Fermions at fillings 1/4, 2/5 and 3/5 of the n = 2 Landau level, with dipolar repulsion

Spin-polarized fermions on the infinite plane are confined to the n = 2 Landau level, with ν particles per flux quantum. Lengths are in magnetic lengths. Parallel dipoles stand side by side in a frozen Gaussian transverse state with oscillator length 0.3. The net contact term is tuned to zero, and the rest falls as 1/r³. The pair potential is v(r) = (4/√π) ∫₀^∞ s² exp(−s²r²) ds/(1 + 0.18s²)^(3/2). The level's form factor is F = 1 − x + (1/8)x², with x = k². We bound ε, the least interaction energy per particle less the uniform mean field, in this projected model.

Bounds are rounded outwards: lower ones and their terms down, and upper ones (the trial states' energies) up. Gaps and percentages come from the printed numbers.

The guiding centres Rⱼ have a structure factor s = ⟨|Σⱼ exp(ik·Rⱼ)|²⟩/N ≥ 0, averaged over angles and without the mean density's peak. Write x = k² and [f] = ∫s f exp(−x/2) dx. A particle has on average aₘ = 2ν − 2(−1)ᵐ + [Lₘ] ≥ 0 partners of relative angular momentum m, with Laguerre's Lₘ(x). The statistics make aₘ = 0 for even m. Pairs of holes can't be negative in number either, so aₘ ≥ 8 − 4/ν for odd m. With U = (1 − x + (1/8)x²)² v̂/(4π), ε = ε₀ + [U]/2, where ε₀ = −½∫U exp(−x/2) dx = −0.59064, rounded down. Since s ≥ 0, any W ≤ U has [W] ≤ [U]. A certificate is a W whose moment the constraints bound from below. Interval arithmetic proves each inequality for all x > 0.

Those are the pair constraints. For three-fermion operators O, ⟨O†O + OO†⟩ ≥ 0 gives matrix conditions on the same unknowns. T2 is for a pair with odd m and a hole with angular momentum j about it, up to some m + j. Its diagonal is aₘ/4 + [ψ] ≥ 1, where ψ = 2(i!/(i + l)!) xˡ Lᵢ⁽ˡ⁾(x)² exp(−x/2), i = min(m, j) and l = |m − j|. T1 is for three particles, up to some total angular momentum, and starts with 3a₁ + a₃ ≥ 16 − 16/(3ν).

ν = 1/4. Use T2 for m = 3 and j = 2, with ψ = (2/3)x(3 − 3x + (1/2)x²)² exp(−x/2). The optimum with pair constraints alone violates it, with a₃/4 + [ψ] = 0.887.
W = 0.237L₀ + 0.125L₂ + 0.054L₃ + 0.195L₄ + 0.031L₅ + 0.036ψ = 0.642 − 1.347x + 1.767x²/2 − 1.144x³/6 + 0.35x⁴/24 − 0.031x⁵/120 + 0.036ψ ≤ U

x | 0.5 | 1 | 1.4 | 2 | 3.3 | 6.3 | 10 | 15
U | 0.2904 | 0.0145 | 0.0210 | 0.2026 | 0.6280 | 0.0663 | 5.878 | 79.19
W | 0.1911 | 0.0058 | 0.0201 | 0.1994 | 0.6268 | 0.0565 | 5.711 | 78.82

So [W] = 0.98 − 1.284ν + 0.045a₃ + 0.031a₅ + 0.036(a₃/4 + [ψ] − 1), and ε ≥ −0.59064 + 0.32950 = −0.26114.

ν = 2/5. Use T2 for m = 1 and j = 1, with ψ = 2(1 − x)² exp(−x/2). The optimum with pair constraints alone violates it, with a₁/4 + [ψ] = 0.792.
W = 0.16L₀ + 0.034L₁ + 0.102L₂ + 0.164L₄ + 0.021L₅ + 0.136ψ = 0.481 − 0.999x + 1.296x²/2 − 0.866x³/6 + 0.269x⁴/24 − 0.021x⁵/120 + 0.136ψ ≤ U

x | 0.5 | 1 | 1.5 | 2 | 4 | 6.3 | 10 | 15.3
U | 0.2904 | 0.0145 | 0.0413 | 0.2026 | 0.6731 | 0.0663 | 5.878 | 87.97
W | 0.1791 | −0.0033 | 0.0409 | 0.1941 | 0.6371 | 0.0634 | 5.689 | 87.45

So [W] = 0.878 − 0.962ν + 0.021a₅ + 0.136(a₁/4 + [ψ] − 1), and ε ≥ −0.59064 + 0.24660 = −0.34404.

ν = 3/5. Use T2 for m = 1 and j = 1, with ψ = 2(1 − x)² exp(−x/2). The optimum with pair constraints alone violates it, with a₁/4 + [ψ] = 0.861.
W = 0.16L₀ + 0.034L₁ + 0.102L₂ + 0.164L₄ + 0.021L₅ + 0.136ψ = 0.481 − 0.999x + 1.296x²/2 − 0.866x³/6 + 0.269x⁴/24 − 0.021x⁵/120 + 0.136ψ ≤ U

x | 0.5 | 1 | 1.5 | 2 | 4 | 6.3 | 10 | 15.3
U | 0.2904 | 0.0145 | 0.0413 | 0.2026 | 0.6731 | 0.0663 | 5.878 | 87.97
W | 0.1791 | −0.0033 | 0.0409 | 0.1941 | 0.6371 | 0.0634 | 5.689 | 87.45

So [W] = 0.3288 + 0.021(a₅ − 4/3) + 0.136(a₁/4 + [ψ] − 1), and ε ≥ −0.59064 + 0.16440 = −0.42624.

Upper bounds come from Hartree–Fock states. Uniform occupation gives νε₀, and each density wave adds its direct energy less its exchange. Three crystals that converged poorly are left out.

State | ν = 1/4 | ν = 2/5 | ν = 3/5
uniform occupation | −0.1476 | −0.2362 | −0.3543
stripes | −0.2098 (period 5.9) | −0.2987 (period 6.2) | −0.3960 (period 6.2)
triangular Wigner crystal | −0.1978 | – | –
triangular crystal of 2-particle bubbles | −0.2270 | −0.2914 | −0.3911 (of holes)
triangular crystal of 3-particle bubbles | −0.1959 | −0.3005 | −0.3972 (of holes)
triangular crystal of 4-particle bubbles | – | −0.2875 | −0.3885 (of holes)

Optimized lower bounds follow, first from the pair constraints up to a given m, and last with one group of them left out.

Constraints | ν = 1/4 | ν = 2/5 | ν = 3/5 | Time
s ≥ 0 alone | −0.5907 | −0.5907 | −0.5907 | –
m ≤ 1 | −0.5907 | −0.5907 | −0.5907 | 0.1 s
m ≤ 3 | −0.5907 | −0.5907 | −0.5907 | 0.08 s
m ≤ 5 | −0.2655 | −0.3555 | −0.4339 | 0.05 s
m ≤ 7 | −0.2550 | −0.3548 | −0.4334 | 0.1 s
m ≤ 11 | −0.2542 | −0.3540 | −0.4329 | 0.08 s
m ≤ 15 | −0.2537 | −0.3540 | −0.4329 | 0.1 s
m ≤ 19 | −0.2534 | −0.3539 | −0.4329 | 0.1 s
pairs and T1 to 15 | −0.2534 | −0.3395 | −0.4232 | 0.3 s
pairs and T2 to 4 | −0.2534 | −0.3413 | −0.4244 | 0.2 s
pairs and T2 to 10 | −0.2512 | −0.3340 | −0.4195 | 0.7 s
pairs and T1 to 15 and T2 to 16 | −0.2498 | −0.3268 | −0.4148 | 1.1 s
m ≤ 19 without the statistics' zeros | −0.2546 | −0.3541 | −0.4330 | –
m ≤ 19 without aₘ ≥ 0 | −0.3052 | −0.3623 | −0.4329 | –
m ≤ 19 without hole pairs | – | – | −0.4384 | –

With gaps relative to the best trial state's gain over uniform occupation:
At ν = 1/4, −0.2498 ≤ ε ≤ −0.2270 (29%); T1 and T2 close 14% of the gap that pairs leave.
At ν = 2/5, −0.3268 ≤ ε ≤ −0.3005 (41%); T1 and T2 close 51% of the gap that pairs leave.
At ν = 3/5, −0.4148 ≤ ε ≤ −0.3972 (41%); T1 and T2 close 51% of the gap that pairs leave.

The first amplitudes at the relaxations' optima are uncertified, and 0 means under 0.0005.

m | 1 | 3 | 5 | 7
pseudopotential Vₘ | 0.100 | 0.113 | 0.0768 | 0.0205
ν = 1/4: aₘ with pair constraints | 0.47 | 0 | 0 | 0.77
with T1 and T2 | 0.54 | 0 | 0 | 1.58
in the best trial state | 1.00 | 0.05 | 0.28 | 0.75
ν = 2/5: aₘ with pair constraints | 1.61 | 0 | 0 | 5.22
with T1 and T2 | 1.48 | 0.63 | 0.36 | 3.26
in the best trial state | 1.54 | 0.87 | 1.00 | 1.50
ν = 3/5: aₘ with pair constraints | 2.41 | 1.33 | 1.33 | 4.82
with T1 and T2 | 2.32 | 1.75 | 1.58 | 3.51
in the best trial state | 2.36 | 1.91 | 2.00 | 2.34